Frustrating spins 1/2 on a 12-site fragment of the face-centred cubic lattice

All 12 sites have spin s = 1/2. H = Σ J Sᵢ·Sⱼ over 23 bonds:
J = 1 on 1–3, 2–5, 3–6, 3–8, 3–10, 4–6, 4–7, 4–10, 4–11, 5–7, 5–9, 5–11, 6–12, 7–12, 10–12, 11–12
J = x on 1–6, 2–7, 4–12, 6–10, 7–11, 8–10, 9–11
As x rises from 0, bound the first point x* at which the ground state's total spin changes.

Bounds are rounded outwards (lower ones down, upper ones up), and the intercepts and slopes of the states' lines are rounded up. Percentages come from the printed bounds.

Write H = A + xB. For x ≤ 0, Lieb–Mattis applies to the sublattices {1,2,6…11} and {3,4,5,12}, of spins 8×1/2 = 4 and 4×1/2 = 2, so S = 2. Let E be the lowest energy with S = 2, and F that of the other 6 sectors. Certified diagonalization (<0.1 s) gives, at x = 0:
S | multiplets | energy ≥ | slope ⟨B⟩ ≤
0 | 132 | −5.381 | 1.080
1 | 297 | −5.618 | 1.316
2 | 275 | −5.811 | 1.589
3 | 154 | −4.250 | 1.575
4 | 54 | −2.071 | 1.571
5 | 11 | 0.626 | 1.600
The one sector left out has energy ≥ 3.999.

Split B into solvable pieces, with S(…) summing spins:
  0.5 S₆·S(1,10) ≥ −0.5×(1/2)×(1 + 1) = −0.5; likewise S₇·S(2,11), S₁₀·S(6,8) and S₁₁·S(7,9)
  0.5 S₁·S₆ ≥ −0.5×(1/2)×(1/2 + 1) = −0.375; likewise S₂·S₇, S₈·S₁₀ and S₉·S₁₁
  S₄·S₁₂ ≥ −(1/2)×(1/2 + 1) = −0.75
Pairs in several pieces get their full J: 2×0.5 = 1 on 1–6, 6–10 (and pairs equivalent by symmetry). So B ≥ −4×0.5 − 4×0.375 − 0.75 = −4.25. By Weyl, F ≥ −5.618 − 4.25x while E's state at x = 0 gives E ≤ −5.81 + 1.589x, so x* ≥ 0.192/5.839 ≥ 0.0328.

E and F are concave, so they lie above their chords and below their states' lines ⟨A⟩ + x⟨B⟩. The spin holds while one of E's lines is under F's chords, and has changed once one of F's lines is under E's chords. A coarse scan first finds the spin changed at x = 1, so start there.
x = 1: E ≥ −4.373 with line −4.92 + 0.549x, and F ≥ −5.082 (S = 0) with line −4.199 − 0.882x.
  −5.81 + 1.589x minus F's chord is −0.192 at 0 and 0.861 at 1, so x* ≥ 1×0.192/1.053 ≥ 0.18.
  −4.199 − 0.882x minus E's chord is 1.612 at 0 and −0.708 at 1, so x* ≤ 1×1.612/2.32 ≤ 0.70.
x = 0.5: E ≥ −5.038 with line −5.782 + 1.492x, and F ≥ −5.009 (S = 1) with line −5.561 + 1.108x.
  [0, 0.5] is safe: at worst, at 0.5, −5.036 < −5.009.
  −5.782 + 1.492x minus F's chord is −0.027 at 0.5 and 0.792 at 1, so x* ≥ 0.5 + 0.5×0.027/0.819 ≥ 0.51.
  −5.561 + 1.108x minus E's chord is 0.031 at 0.5 and −0.08 at 1, so x* ≤ 0.5 + 0.5×0.031/0.111 ≤ 0.64.
x = 0.7: E ≥ −4.746 with line −5.738 + 1.419x, and F ≥ −4.929 (S = 0) with line −4.866 − 0.087x.
  −5.782 + 1.492x minus F's chord is −0.027 at 0.5 and 0.1914 at 0.7, so x* ≥ 0.5 + 0.2×0.027/0.2184 ≥ 0.524.
  −4.866 − 0.087x minus E's chord is 0.1285 at 0.5 and −0.1809 at 0.7, so x* ≤ 0.5 + 0.2×0.1285/0.3094 ≤ 0.584.
x = 0.55: E ≥ −4.964 with line −5.774 + 1.477x, and F ≥ −4.954 (S = 1) with line −5.548 + 1.082x.
  [0.5, 0.55] is safe: at worst, at 0.55, −4.961 < −4.954.
  −5.774 + 1.477x minus F's chord is −0.00765 at 0.55 and 0.1889 at 0.7, so x* ≥ 0.55 + 0.15×0.00765/0.19655 ≥ 0.555.
  −5.548 + 1.082x minus E's chord is 0.0111 at 0.55 and −0.0446 at 0.7, so x* ≤ 0.55 + 0.15×0.0111/0.0557 ≤ 0.580.
x = 0.59: E ≥ −4.9043 with line −5.7673 + 1.4628x, and F ≥ −4.9364 (S = 0) with line −5.0738 + 0.2331x.
  −5.7673 + 1.4628x minus F's chord is −0.00876 at 0.55 and 0.032152 at 0.59, so x* ≥ 0.55 + 0.04×0.00876/0.040912 ≥ 0.5585.
  −5.0738 + 0.2331x minus E's chord is 0.018405 at 0.55 and −0.031971 at 0.59, so x* ≤ 0.55 + 0.04×0.018405/0.050376 ≤ 0.5647.
x = 0.56: E ≥ −4.9484 with line −5.7731 + 1.4729x, and F ≥ −4.9446 (S = 0) with line −5.119 + 0.3116x.
  [0.55, 0.56] is safe: at worst, at 0.56, −4.948 < −4.945.
  −5.7731 + 1.4729x minus F's chord is −0.003676 at 0.56 and 0.032311 at 0.59, so x* ≥ 0.56 + 0.03×0.003676/0.035987 ≥ 0.5630.
  −5.119 + 0.3116x minus E's chord is 0.003896 at 0.56 and −0.030856 at 0.59, so x* ≤ 0.56 + 0.03×0.003896/0.034752 ≤ 0.5634.

So 0.5630 ≤ x* ≤ 0.5634. The width is 0.071% of the lower end, and Weyl's bound reached 5.8% of that end. To first order in x, S = 1 would cross at (−5.618 + 5.811)/(1.589 − 1.316) ≈ 0.707. Classical spins start to cant near 0.500. Further diagonalization finds a ground state with S = 0 at x = 0.565 and 1; S = 0 or 1 (tied to rounding) at x = 1.5, 2, 3, 5 and 10.